Li₂⁴⁺ at a bond length of 0.8: a lower bound from the local energy of a Jastrow function, built term by term from a shortlist

Two electrons move around these fixed nuclei, with positions (x, y, z) in bohr:
  1: charge 3 at (0, 0, −0.4)
  2: charge 3 at (0, 0, 0.4)
E is the ground-state energy. In atomic units, without the constant repulsion between the nuclei, H = −∇²/2 + V, where ∇ acts on the coordinates of both electrons, u is the distance between them, and V is 1/u plus the sum over electrons and nuclei of −(charge)/(distance). Write Δ for ∇².
A variational calculation with many Gaussians gives −16.539, a little above E (computed). The task is to prove a lower bound without a basis set.

Terms that are alike share a coefficient, and are written as sums:
  Σ is over all the nuclei
  Σ_K is over the pair (1, 2), 0.80 apart
Inside a sum, a is an electron's distance from the first nucleus and b from the second. So |∇a| = 1 and Δa = 2/a, and c = ∇a·∇b is the cosine of the angle between the directions to the two nuclei. Also r² = x² + y² + z². A term for one electron stands for its sum over both.
Terms for both electrons depend on u and, inside a sum, on the electrons' distances a₁ and a₂ from the nucleus, on Hylleraas's coordinates s = a₁ + a₂ and t = a₁ − a₂, and on the scalar product h of their positions measured from it. In those terms p = a₁a₂, and c is instead h/p, the cosine of the angle between the electrons. Then
  |∇s|² = 2, |∇t|² = 2, |∇u|² = 2, |∇h|² = (s² + t²)/2, ∇s·∇t = 0, ∇s·∇u = s(1 − c)/u, ∇s·∇h = sc, ∇t·∇u = t(1 + c)/u, ∇t·∇h = −tc, ∇u·∇h = −u, Δs = 2s/p, Δt = −2t/p, Δu = 4/u, Δh = 0.
They may also use v = z/√(0.2 + r²), with a subscript for the electron.

The local energy of φ = exp(−S) is
  W = Hφ/φ = V + ΔS/2 − |∇S|²/2.
For any state ψ, integration by parts gives ⟨ψ|H − W|ψ⟩ = ∫|∇ψ − ψ∇φ/φ|²/2 ≥ 0, so E ≥ inf W (Barta's inequality). Here S must be finite inside the region. It may have cusps, but no kink across a surface, which would add a delta function to W. W is concave in the coefficients of S, so optimizing them is a convex problem with one constraint for each configuration, and only a few constraints are active. Adding a multiple of f to S changes W at the rate Δf/2 − ∇S·∇f. It can raise the best bound by at most its coefficient times the sum of these rates, weighted by the active constraints' Lagrange multipliers. Limits are for ε → 0⁺. Where W diverges, the constraint is that its leading coefficient is not negative, and the rates are those of that coefficient. The rates use the printed coefficients. Multipliers and optimized values are only computed. The multipliers add up to 1, apart from those where W diverges, and negligible ones are left out. “Proved” means that W ≥ the bound was verified for all configurations by interval arithmetic on boxes, with 1/r as a coordinate far away, and with each pole bounded through its coefficient. In six dimensions that is costly, so only the last S is proved. To keep it affordable, the optimization holds the coefficient of each pole at a nucleus above 0.036, and that of 1/u above 0.15. The proved bound is rounded down, and the gaps and the final percentage come from the printed energies.

Start with S = α Σ(a), a product of orbitals on all the nuclei. W's poles at the nuclei must not be negative, so α ≥ 3. But far away all the ∇a are parallel, so |∇S|² tends to at least 72, and the best bound is only −36. S needs each cusp only near its own nucleus.

The first new term comes from a scan of logarithms and reciprocals of sums over the nuclei, with constants sized from the charges and the variational calculation. Every candidate in turn is added, with all the coefficients roughly optimized, and one is picked by how much of the gap to the computed E it closes, with a penalty for its length. The other candidates shown are sampled afterwards, favouring those that gain, but leaving out any that beat it or nearly tie.

Round 1. About 20 candidates are tried for a term βf, including these:
  f = ln(Σ(exp(−6a))), for which, with m for the sum, ∇m = Σ((−6 exp(−6a))∇a), Δm = Σ((36 − 12/a) exp(−6a)) and Δf = Δm/m − |∇m|²/m².
  f = ln(Σ(exp(−3a))), for which, with m for the sum, ∇m = Σ((−3 exp(−3a))∇a), Δm = Σ((9 − 6/a) exp(−3a)) and Δf = Δm/m − |∇m|²/m².
  f = ln(Σ(exp(−2.5a))), for which, with m for the sum, ∇m = Σ((−2.5 exp(−2.5a))∇a), Δm = Σ((6.25 − 5/a) exp(−2.5a)) and Δf = Δm/m − |∇m|²/m².
With all the coefficients optimized again:
  f | best β | bound
  ln(Σ(exp(−6a))) | −0.32 | −19.8
  ln(Σ(exp(−3a))) | −0.90 | −17.9
  ln(Σ(exp(−2.5a))) | −1.2 | −17.6
Keep ln(Σ(exp(−2.5a))), so that S = α Σ(a) + β ln(Σ(exp(−2.5a))).
Refined further, the optimum has β ≈ −1.21 and α ≈ 0.371, and before rounding gives inf W ≈ −17.58 (computed), which leaves a gap of 1.0 to the computed E.
At the optimum, the active constraints are:
  (1) electron 1 at (0.48, 0, 0), 0.62 from nuclei 1 and 2; electron 2 at (−0.48, 0, 0), 0.62 from nuclei 1 and 2; u ≈ 0.96: multiplier 0.991
  (2) electron 1 at (0, 0, −0.55), 0.15 from nucleus 1; electron 2 at (0, 0, 0.55), 0.15 from nucleus 2; u ≈ 1.1: multiplier 0.009
  (3) electron 1 at (ε, 0, 0.4), on nucleus 2; electron 2 at (0.01, 0, −0.9), 0.50 from nucleus 1; u ≈ 1.3: εW → α − 2.2β − 3 (to three digits), multiplier 2.5

Later terms often gain nothing until others are there, so a larger search, which is not shown, first makes a shortlist. From about 130 simple terms, sized in the same way, it adds many to S, picking each to reduce the mean square of W's shortfall below a goal near the computed E. It then drops the least useful of them until eight are left, and repeats the adding and dropping twice more.
The later rounds go back to the S of round 1, and only decide in what order to add these terms, and when to stop. Each optimizes roughly with every unused one, then fully with the three that look best, and keeps the best of those. Their pairs are tried too, and the best pair is kept instead if it does clearly better and none of the three gains much alone. Only then are the pairs shown, without near-ties. A few other terms are drawn at random for comparison. They are never kept, and are left out if they nearly tie with the best of the three, or beat it.

Round 2. The shortlist has eight candidates for a term γf, and these look best:
  f = Σ(u²/(0.3 + s)²), Δf = Σ(12/(0.3 + s)² − 8s(1 − c)/(0.3 + s)³ − 4su²/(p(0.3 + s)³) + 12u²/(0.3 + s)⁴).
  f = Σ(h/(2 + s)³), Δf = Σ(−6hs/(p(2 + s)⁴) − 6sc/(2 + s)⁴ + 24h/(2 + s)⁵).
  f = u/(1 + u), Δf = 4/(u(1 + u)) − 8/(1 + u)² + 4u/(1 + u)³.
Others, for comparison:
  f = ln(Σ(1/(2 + a)⁴)), for which, with m for the sum, ∇m = Σ((−4/(2 + a)⁵)∇a), Δm = Σ(20/(2 + a)⁶ − 8/(a(2 + a)⁵)) and Δf = Δm/m − |∇m|²/m².
  f = ln(Σ(1/(0.2 + a)⁴)), for which, with m for the sum, ∇m = Σ((−4/(0.2 + a)⁵)∇a), Δm = Σ(20/(0.2 + a)⁶ − 8/(a(0.2 + a)⁵)) and Δf = Δm/m − |∇m|²/m².
  f = Σ(t²/(0.5 + u)), Δf = Σ(4/(0.5 + u) − 4t²/(p(0.5 + u)) − 4t²(2 + c)/(u(0.5 + u)²) + 4t²/(0.5 + u)³).
  f = (v₁ − v₂)².
With all the coefficients optimized again:
  f | rates at (1), (2), (3) | weighted sum | best γ | bound
  Σ(u²/(0.3 + s)²) | −4.3, −14, −0.83 | −6.5 | −0.063 | −17.32
  Σ(h/(2 + s)³) | 0.16, 0.34, 0 | 0.16 | 2.0 | −17.28
  u/(1 + u) | −1.2, −1.5, 0 | −1.2 | −0.41 | −17.10
  ln(Σ(1/(2 + a)⁴)) | 3.43, −5.98, −1.59 | −0.63 | −0.12 | −17.55
  ln(Σ(1/(0.2 + a)⁴)) | 22, −33, −20 | −28 | −0.0015 | −17.56
  Σ(t²/(0.5 + u)) | 2.7, −5.2, −1.4 | −0.87 | no gain (meaning under about 1% of what is left to gain)
  (v₁ − v₂)² | 4.6, −28, 0 | 4.3 | 0.0097 | −17.56
Keep u/(1 + u), so that S = α Σ(a) + β ln(Σ(exp(−2.5a))) + γu/(1 + u).
Refined further, the optimum has γ ≈ −0.407, β ≈ −1.2 and α ≈ 0.398, and before rounding gives inf W ≈ −17.1 (computed), which leaves a gap of 0.56.
At the optimum, the active constraints are:
  (1) electron 1 at (0.28, 0, 0.31), 0.29 from nucleus 2; electron 2 at (0.28, 0, −0.31), 0.29 from nucleus 1; u ≈ 0.62: multiplier 0.65
  (2) electron 1 at (−0.54, 0, 0), 0.67 from nuclei 1 and 2; electron 2 at (0.54, 0, 0), 0.67 from nuclei 1 and 2; u ≈ 1.1: multiplier 0.19
  (3) electron 1 at (0, 0, 0.58), 0.18 from nucleus 2; electron 2 at (0, 0, −0.58), 0.18 from nucleus 1; u ≈ 1.2: multiplier 0.16

Round 3. The shortlist has seven candidates for a term δf, and these look best:
  f = (v₁ − v₂)²/(1 + u).
  f = Σ_K(ln(0.5 + ab)), Δf = Σ_K(2a/(b(0.5 + ab)) + 2b/(a(0.5 + ab)) + 2c/(0.5 + ab) − a²/(0.5 + ab)² − b²/(0.5 + ab)² − 2abc/(0.5 + ab)²).
  f = (v₁ − v₂)²/(0.5 + u).
Others, for comparison:
  f = Σ(a²/(0.3 + a)), Δf = Σ(6/(0.3 + a) − 6a/(0.3 + a)² + 2a²/(0.3 + a)³).
  f = Σ(t²/(0.5 + u)).
With all the coefficients optimized again:
  f | rates at (1), (2), (3) | weighted sum | best δ | bound
  (v₁ − v₂)²/(1 + u) | −4.1, 2.0, −9.2 | −3.8 | −0.0035 | −17.092
  Σ_K(ln(0.5 + ab)) | 0.24, −3.2, 3.9 | 0.17 | no gain
  (v₁ − v₂)²/(0.5 + u) | −7.1, 2.6, −11 | −5.9 | −0.0029 | −17.090
  Σ(a²/(0.3 + a)) | 2.2, −2.8, −1.1 | 0.72 | no gain
  Σ(t²/(0.5 + u)) | 0.55, 2.5, −3.1 | 0.34 | no gain
Some pairs, as δf + ηg:
  f | g | best δ, η | bound
  (v₁ − v₂)²/(0.5 + u) | (v₁ − v₂)²/(1 + u) | −0.078, 0.11 | −17.07
  (v₁ − v₂)²/(0.5 + u) | Σ_K(ln(0.5 + ab)) | −0.054, 0.19 | −16.95
Keep (v₁ − v₂)²/(0.5 + u) and Σ_K(ln(0.5 + ab)), so that S = α Σ(a) + β ln(Σ(exp(−2.5a))) + γu/(1 + u) + δ(v₁ − v₂)²/(0.5 + u) + η Σ_K(ln(0.5 + ab)).
Refined further, the optimum has η ≈ 0.19, δ ≈ −0.0549, γ ≈ −0.425, β ≈ −1.05 and α ≈ 0.413, and before rounding gives inf W ≈ −16.95 (computed), which leaves a gap of 0.41.
At the optimum, the active constraints are:
  (1) electron 1 at (−0.43, 0, 0), 0.59 from nuclei 1 and 2; electron 2 at (0.44, 0, 0), 0.59 from nuclei 1 and 2; u ≈ 0.87: multiplier 0.58
  (2) electron 1 at (0, 0, 0.73), 0.33 from nucleus 2; electron 2 at (0, 0, −0.73), 0.33 from nucleus 1; u ≈ 1.5: multiplier 0.3
  (3) electron 1 at (0, 0, 0.3), 0.10 from nucleus 2; electron 2 at (0, 0, −0.08), 0.32 from nucleus 1; u ≈ 0.38: multiplier 0.12
  (4) electron 1 at (ε, 0, 0.4), on nucleus 2; electron 2 at (0.41, 0, −0.25), 0.44 from nucleus 1; u ≈ 0.77: εW → α − 2.2β + 1.6η − 3 (to three digits), multiplier 0.64
  (5) electron 1 at (0.04, 0, 0.02), 0.38 from nucleus 2; electron 2 at (0.04 − 0.4ε, 0.5ε, 0.02 − 0.8ε), 0.38 from nucleus 2; u → 0: εW → 1.95γ + 0.976 (to three digits), multiplier 0.3

Round 4. The shortlist has five candidates for a term ζf, and these look best:
  f = Σ(u²/(0.3 + s)²).
  f = Σ(h/(2 + s)³).
  f = z²/(0.5 + r²)², Δf = 2/(0.5 + r²)² − 28z²/(0.5 + r²)³ + 24r²z²/(0.5 + r²)⁴.
Others, for comparison:
  f = Σ(u/(2 + s)²), Δf = Σ(4/(u(2 + s)²) − 4s(1 − c)/(u(2 + s)³) − 4su/(p(2 + s)³) + 12u/(2 + s)⁴).
  f = 1/Σ(1/(0.2 + a)), for which, with m for the sum, ∇m = Σ((−1/(0.2 + a)²)∇a), Δm = Σ(2/(0.2 + a)³ − 2/(a(0.2 + a)²)) and Δf = 2|∇m|²/m³ − Δm/m².
  f = ln(Σ(1/(0.3 + a²))), for which, with m for the sum, ∇m = Σ((−2a/(0.3 + a²)²)∇a), Δm = Σ(8a²/(0.3 + a²)³ − 6/(0.3 + a²)²) and Δf = Δm/m − |∇m|²/m².
With all the coefficients optimized again:
  f | rates at (1), (2), (3), (4), (5) | weighted sum | best ζ | bound
  Σ(u²/(0.3 + s)²) | −3.7, −6.3, 12, −0.97, 0 | −3.2 | −0.014 | −16.92
  Σ(h/(2 + s)³) | 0.14, 0.25, −0.20, 0, 0 | 0.13 | 0.35 | −16.91
  z²/(0.5 + r²)² | 4.2, −5.4, 3.9, 0, 0 | 1.3 | 0.055 | −16.90
  Σ(u/(2 + s)²) | −0.61, −0.59, 1.6, −0.072, 0.50 | −0.23 | −0.23 | −16.92
  1/Σ(1/(0.2 + a)) | −0.811, −1.35, 4.23, 0.694, 0 | 0.076 | 0.12 | −16.94
  ln(Σ(1/(0.3 + a²))) | 2.6, 1.8, −11, 0, 0 | 0.73 | 0.017 | −16.94
Keep z²/(0.5 + r²)², so that S = α Σ(a) + β ln(Σ(exp(−2.5a))) + γu/(1 + u) + δ(v₁ − v₂)²/(0.5 + u) + η Σ_K(ln(0.5 + ab)) + ζz²/(0.5 + r²)².
Refined further, the optimum has ζ ≈ 0.0558, η ≈ 0.15, δ ≈ −0.0724, γ ≈ −0.425, β ≈ −1.11 and α ≈ 0.359, and before rounding gives inf W ≈ −16.9 (computed), which leaves a gap of 0.36.
At the optimum, the active constraints are:
  (1) electron 1 at (−0.37, 0, 0.2), 0.42 from nucleus 2; electron 2 at (0.37, 0, −0.2), 0.42 from nucleus 1; u ≈ 0.84: multiplier 0.46
  (2) electron 1 at (0, 0, 0.66), 0.26 from nucleus 2; electron 2 at (0, 0, −0.66), 0.26 from nucleus 1; u ≈ 1.3: multiplier 0.25
  (3) electron 1 at (−0.1, 0, 0), 0.41 from nuclei 1 and 2; electron 2 at (0.59, 0, 0), 0.71 from nuclei 1 and 2; u ≈ 0.69: multiplier 0.15
  (4) electron 1 at (0.06, 0, 0.31), 0.11 from nucleus 2; electron 2 at (0.45, 0, −0.11), 0.54 from nucleus 1; u ≈ 0.57: multiplier 0.1
  (5) electron 1 at (0, 0, 0.48), 0.080 from nucleus 2; electron 2 at (0, 0, 1.05), 0.65 from nucleus 2; u ≈ 0.57: multiplier 0.04
  (6) electron 1 at (0.04, 0, 0.02), 0.38 from nucleus 2; electron 2 at (0.04 − 0.4ε, 0.5ε, 0.02 − 0.8ε), 0.38 from nucleus 2; u → 0: εW → 1.95γ + 0.976 (to three digits), multiplier 0.37

Round 5. The shortlist has four candidates for a term κf, and these look best:
  f = Σ(h/(2 + s)³).
  f = (v₁ − v₂)²/(1 + u).
  f = Σ(u²/(0.3 + s)²).
Another, for comparison:
  f = Σ_K(ln(a + b)), Δf = Σ_K(2/(a(a + b)) + 2/(b(a + b)) − 2(1 + c)/(a + b)²).
With all the coefficients optimized again:
  f | rates at (1), (2), (3), (4), (5), (6) | weighted sum | best κ | bound
  Σ(h/(2 + s)³) | 0.13, 0.28, 0.024, −0.18, −0.25, 0 | 0.11 | 0.24 | −16.890
  (v₁ − v₂)²/(1 + u) | 1.7, −6.6, 3.9, −0.75, 1.2, 0 | −0.31 | −0.038 | −16.898
  Σ(u²/(0.3 + s)²) | −3.1, −8.0, −0.53, 5.8, 5.2, 0 | −2.7 | −0.0082 | −16.893
  Σ_K(ln(a + b)) | −1.6, −6.2, 3.2, 10, 1.0, 0 | −0.77 | −0.025 | −16.894
Keep Σ(h/(2 + s)³), so that S = α Σ(a) + β ln(Σ(exp(−2.5a))) + γu/(1 + u) + δ(v₁ − v₂)²/(0.5 + u) + η Σ_K(ln(0.5 + ab)) + ζz²/(0.5 + r²)² + κ Σ(h/(2 + s)³).
Refined further, the optimum has κ ≈ 0.23, ζ ≈ 0.049, η ≈ 0.148, δ ≈ −0.0657, γ ≈ −0.425, β ≈ −1.11 and α ≈ 0.368, and before rounding gives inf W ≈ −16.89 (computed), which leaves a gap of 0.35.
At the optimum, the active constraints are:
  (1) electron 1 at (−0.4, 0, 0.23), 0.43 from nucleus 2; electron 2 at (0.41, 0, −0.23), 0.44 from nucleus 1; u ≈ 0.93: multiplier 0.39
  (2) electron 1 at (0.11, 0, 0.29), 0.16 from nucleus 2; electron 2 at (0.58, 0, −0.14), 0.64 from nucleus 1; u ≈ 0.64: multiplier 0.33
  (3) electron 1 at (0, 0, 0.69), 0.29 from nucleus 2; electron 2 at (0, 0, −0.69), 0.29 from nucleus 1; u ≈ 1.4: multiplier 0.12
  (4) electron 1 at (0, 0, 0.505), 0.11 from nucleus 2; electron 2 at (0, 0, 1.121), 0.72 from nucleus 2; u ≈ 0.62: multiplier 0.1
  (5) electron 1 at (0.04, 0, 0), 0.40 from nuclei 1 and 2; electron 2 at (0.73, 0, 0), 0.83 from nuclei 1 and 2; u ≈ 0.69: multiplier 0.06
  (6) electron 1 at (0.04, 0, 0.02), 0.38 from nucleus 2; electron 2 at (0.04 − 0.4ε, 0.5ε, 0.02 − 0.8ε), 0.38 from nucleus 2; u → 0: εW → 1.95γ + 0.976 (to three digits), multiplier 0.12

Round 6. The shortlist has three candidates for a term νf:
  f = (v₁ − v₂)²/(1 + u).
  f = Σ(t²/(0.5 + u)²), Δf = Σ(4/(0.5 + u)² − 4t²/(p(0.5 + u)²) − 8t²(2 + c)/(u(0.5 + u)³) + 12t²/(0.5 + u)⁴).
  f = Σ(u²/(0.3 + s)²).
Others, for comparison:
  f = Σ(t²u/(1 + s)³), Δf = Σ(4t²(2 + c)/(u(1 + s)³) + 4u/(1 + s)³ − 4t²u/(p(1 + s)³) + 6st²(c − 1)/(u(1 + s)⁴) − 6st²u/(p(1 + s)⁴) + 24t²u/(1 + s)⁵).
  f = Σ(u/(2 + s)²).
  f = ln(Σ(1/(0.5 + a²))), for which, with m for the sum, ∇m = Σ((−2a/(0.5 + a²)²)∇a), Δm = Σ(8a²/(0.5 + a²)³ − 6/(0.5 + a²)²) and Δf = Δm/m − |∇m|²/m².
  f = z²/(0.05 + r²)², Δf = 2/(0.05 + r²)² − 28z²/(0.05 + r²)³ + 24r²z²/(0.05 + r²)⁴.
With all the coefficients optimized again:
  f | rates at (1), (2), (3), (4), (5), (6) | weighted sum | best ν | bound
  (v₁ − v₂)²/(1 + u) | 1.40, −0.678, −5.75, 1.06, 3.74, 0 | −0.037 | no gain
  Σ(t²/(0.5 + u)²) | 2.4, −5.4, 1.7, −13, −3.0, 0 | −2.1 | −0.027 | −16.85
  Σ(u²/(0.3 + s)²) | −3.7, 5.6, −7.1, 5.9, 1.4, 0 | 0.23 | no gain
  Σ(t²u/(1 + s)³) | 0.36, 0.21, −0.45, −0.038, −0.021, 0 | 0.15 | no gain
  Σ(u/(2 + s)²) | −0.577, 0.514, −0.688, 0.612, −0.0303, 0.497 | −0.019 | no gain
  ln(Σ(1/(0.5 + a²))) | 0.78, −1.6, 0.53, 1.4, −0.51, 0 | −0.051 | no gain
  z²/(0.05 + r²)² | 29, −89, 17, 7.6, 380, 0 | 7.5 | no gain
Keep Σ(t²/(0.5 + u)²), so that S = α Σ(a) + β ln(Σ(exp(−2.5a))) + γu/(1 + u) + δ(v₁ − v₂)²/(0.5 + u) + η Σ_K(ln(0.5 + ab)) + ζz²/(0.5 + r²)² + κ Σ(h/(2 + s)³) + ν Σ(t²/(0.5 + u)²).
Refined further, the optimum has ν ≈ −0.0272, κ ≈ 0.837, ζ ≈ 0.044, η ≈ 0.162, δ ≈ −0.0693, γ ≈ −0.425, β ≈ −1.08 and α ≈ 0.396, and before rounding gives inf W ≈ −16.85 (computed), which leaves a gap of 0.31.
At the optimum, the active constraints with the largest multipliers are:
  (1) electron 1 at (−0.07, 0.36, 0.24), 0.40 from nucleus 2; electron 2 at (0.37, 0, −0.24), 0.40 from nucleus 1; u ≈ 0.74: multiplier 0.32
  (2) electron 1 at (0.15, 0, 0.33), 0.17 from nucleus 2; electron 2 at (0.6, 0, −0.1), 0.67 from nucleus 1; u ≈ 0.62: multiplier 0.24
  (3) electron 1 at (0, 0, 0.7), 0.30 from nucleus 2; electron 2 at (0, 0, −0.7), 0.30 from nucleus 1; u ≈ 1.4: multiplier 0.21
  (4) electron 1 at (−0.24, 0, 0), 0.47 from nuclei 1 and 2; electron 2 at (0.24, 0, 0), 0.47 from nuclei 1 and 2; u ≈ 0.48: multiplier 0.17

Round 7. The shortlist has two candidates for a term τf:
  f = Σ(u²/(0.3 + s)²).
  f = (v₁ − v₂)²/(1 + u).
Another, for comparison:
  f = Σ(t²/(2 + s + u)²), Δf = Σ(4/(2 + s + u)² − 4t²/(p(2 + s + u)²) − 8t²(2 + c)/(u(2 + s + u)³) − 4st²/(p(2 + s + u)³) + 12st²(1 − c)/(u(2 + s + u)⁴) + 24t²/(2 + s + u)⁴).
With all the coefficients optimized again:
  f | best τ | bound
  Σ(u²/(0.3 + s)²) | 0.052 | −16.83
  (v₁ − v₂)²/(1 + u) | −0.17 | −16.82
  Σ(t²/(2 + s + u)²) | 0.16 | −16.85
One pair, as τf + ξg:
  f | g | best τ, ξ | bound
  (v₁ − v₂)²/(1 + u) | Σ(u²/(0.3 + s)²) | −0.22, 0.054 | −16.78
Keep (v₁ − v₂)²/(1 + u) and Σ(u²/(0.3 + s)²), so that S = α Σ(a) + β ln(Σ(exp(−2.5a))) + γu/(1 + u) + δ(v₁ − v₂)²/(0.5 + u) + η Σ_K(ln(0.5 + ab)) + ζz²/(0.5 + r²)² + κ Σ(h/(2 + s)³) + ν Σ(t²/(0.5 + u)²) + τ(v₁ − v₂)²/(1 + u) + ξ Σ(u²/(0.3 + s)²).
Refined further, the optimum has ξ ≈ 0.0521, τ ≈ −0.224, ν ≈ −0.0615, κ ≈ 2.31, ζ ≈ 0.0575, η ≈ 0.277, δ ≈ 0.0671, γ ≈ −0.425, β ≈ −0.987 and α ≈ 0.418, and before rounding gives inf W ≈ −16.777 (computed), which leaves a gap of 0.24.

With the coefficients rounded one at a time, optimizing the rest again, and with room left for the interval arithmetic,
  S = 0.413 Σ(a) − 0.99 ln(Σ(exp(−2.5a))) − 0.42u/(1 + u) + 0.05(v₁ − v₂)²/(0.5 + u) + 0.28 Σ_K(ln(0.5 + ab)) + 0.06z²/(0.5 + r²)² + 2.3 Σ(h/(2 + s)³) − 0.06 Σ(t²/(0.5 + u)²) − 0.2(v₁ − v₂)²/(1 + u) + 0.05 Σ(u²/(0.3 + s)²)
is proved to give E ≥ −16.8. Without the electrons' repulsion the energy would be −18.238 (computed), so the bound recovers about 85% of what the repulsion adds.